⁵¹Ca in the f7/2–p3/2–p1/2–f5/2 shell model with a Gaussian force

⁵¹Ca is modelled as eleven neutrons outside an inert ⁴⁰Ca core, in the finite basis of the orbits 0f7/2, 1p3/2, 1p1/2 and 0f5/2 at ε = 0, 2.1, 4 and 6.5 MeV. They interact only through the force v exp(−r₁₂²/b²), for oscillator orbitals of length b, with v = −24 MeV in spin singlets and 12 MeV in triplets. Bound the ground-state energy E, the lowest of 15,666 levels.

Bounds are rounded outwards (lower ones down, upper ones up). Gaps come from the printed numbers, and each set of other percentages is rounded to sum to 100%, counting any unlisted rest.

Some diagonal elements of the interaction V, in MeV:
f7/2–f7/2, J = 0, 2, 4, 6: −1.21, −0.30, −0.06, 0.05
f7/2–p3/2, J = 2…5: −0.73, 0.11, −0.15, 0.43
f7/2–p1/2, J = 3, 4: 0.35, −0.26
p3/2–p3/2, J = 0, 2: −1.33, −0.18
p3/2–p1/2, J = 1, 2: 0.43, −0.79
p1/2–p1/2, J = 0: −0.45
Between J = 0 pairs in f7/2, p3/2, p1/2, f5/2, V ≈ [−1.21, −0.49, −0.42, −1.80; −0.49, −1.33, −1.25, −0.50; −0.42, −1.25, −0.45, −0.26; −1.80, −0.50, −0.26, −0.69].

Average over all determinants of (f7/2)⁸ (p3/2)³. Pair counts times means of the unrounded V are 28·(−0.093) for f7/2–f7/2, 24·0.014 for f7/2–p3/2 and 3·(−0.372) for p3/2–p3/2. With Σε = 6.3, this centroid gives E ≤ 2.92.

H is the sum over 55 pairs of V + (ε₁ + ε₂)/10, whose lowest eigenvalues are at least −2.897 (J = 0), −1.994 (J = 2), −1.371 (J = 4) and −1.104 (J = 0). So E ≥ 55·(−2.897) ≥ −159.34. By Sasaki's bound one pair state holds at most (11 − 1)/2 = 5 pairs, so filling the multiplets gives E ≥ 5·(−2.897) + 25·(−1.994) + 25·(−1.371) ≥ −98.61.

Minimizing ⟨H⟩ over two-body density matrices that obey necessary conditions gives a lower bound. Coupled to good angular momentum, the matrix has 94 entries. D, Q and G require ⟨O†O⟩ ≥ 0 for O = aa, a†a† and a†a, and T1 and T2 require ⟨O†O + OO†⟩ ≥ 0 for a†a†a† and a†a†a, in blocks labelled by the rank of O. Where a row's optimum clearly violates a block not yet imposed, one is named.
conditions | blocks, largest size | E ≥ | gap | violated eigenvalue | time
D | 7, 8 | −159.34 | 11014% | G(1): −5.9 | 20 ms
DQ | 14, 8 | −95.13 | 6616% | G(1): −3.5 | 30 ms
DG | 15, 13 | 0.24 | 84% | Q(2): −0.085 | 50 ms
DQG | 22, 13 | 0.39 | 73% | T1(5/2): −0.072 | 60 ms
+T1 | 31, 28 | 0.80 | 45% | T2(1/2): −0.014 | 0.2 s
+T2 | 41, 89 | 0.97 | 34% | – | 2 s
From above, Hartree–Fock (60 ms) gives 2.65 and diagonalization (15,666 states, 0.8 s) gives 1.46. So 0.97 ≤ E ≤ 1.46 MeV, with the lower bound from the +T2 row, whose own certificate isn't printed. Gaps to that upper bound are shares of 1.46 MeV, the trial state's gain below the centroid.

In the trial state, the DQG certificate's squares make up its gap of 1.07 MeV (G 83%, D 9%, Q 8%). Of its 8 G blocks, these matter most. Listed, from unrounded values, are the lowest eigenvalue at the DQ optimum, the MeV lost if the block is dropped, its squares' value in the trial state, and the main transitions in its leading square.
block | eigenvalue | loss | value | transitions
(1) | −3.50 | 24 | 0.41 | 66% f5/2→f7/2, 13% f7/2→f7/2, 8% p1/2→p3/2
(3) | −3.50 | 0.67 | 0.22 | 30% f5/2→f7/2, 28% f7/2→f7/2, 18% p1/2→f7/2
(2) | −3.50 | 0.46 | 0.17 | 73% f5/2→f7/2, 8% f5/2→p3/2, 5% p1/2→p3/2
(4) | −3.50 | 0.070 | 0.04 | 51% f5/2→f7/2, 35% p1/2→f7/2, 8% f5/2→p3/2
(5) | −3.50 | 0.022 | 0.04 | 45% f5/2→f5/2, 31% f7/2→f7/2, 19% p3/2→f7/2

The orbits' occupations (uncertified), and the number of pairs in the fullest J = 0 state, with I the total spin:
optimum | f7/2 | p3/2 | p1/2 | f5/2 | pairs | ⟨I²⟩
DQ | 5.00 | 2.00 | 1.00 | 3.00 | 36.08 | −572.3
DQG | 7.75 | 2.84 | 0.21 | 0.20 | 1.20 | 0.2
+T1 | 7.71 | 2.84 | 0.26 | 0.19 | 1.19 | 1.6
+T2 | 7.72 | 2.86 | 0.25 | 0.17 | 1.14 | 1.8
Hartree–Fock | 8.00 | 2.93 | 0.07 | 0.003 | 1.00 | 3.8
diagonalization | 7.85 | 2.89 | 0.13 | 0.13 | 1.02 | 3.8

With ⟨H⟩ ≤ 1.46 added, the last rung proves that the lowest state has, on average, 7.18 to 7.96 nucleons in f7/2, 2.34 to 3.40 in p3/2, 0.01 to 0.79 in p1/2 and 0.02 to 0.51 in f5/2.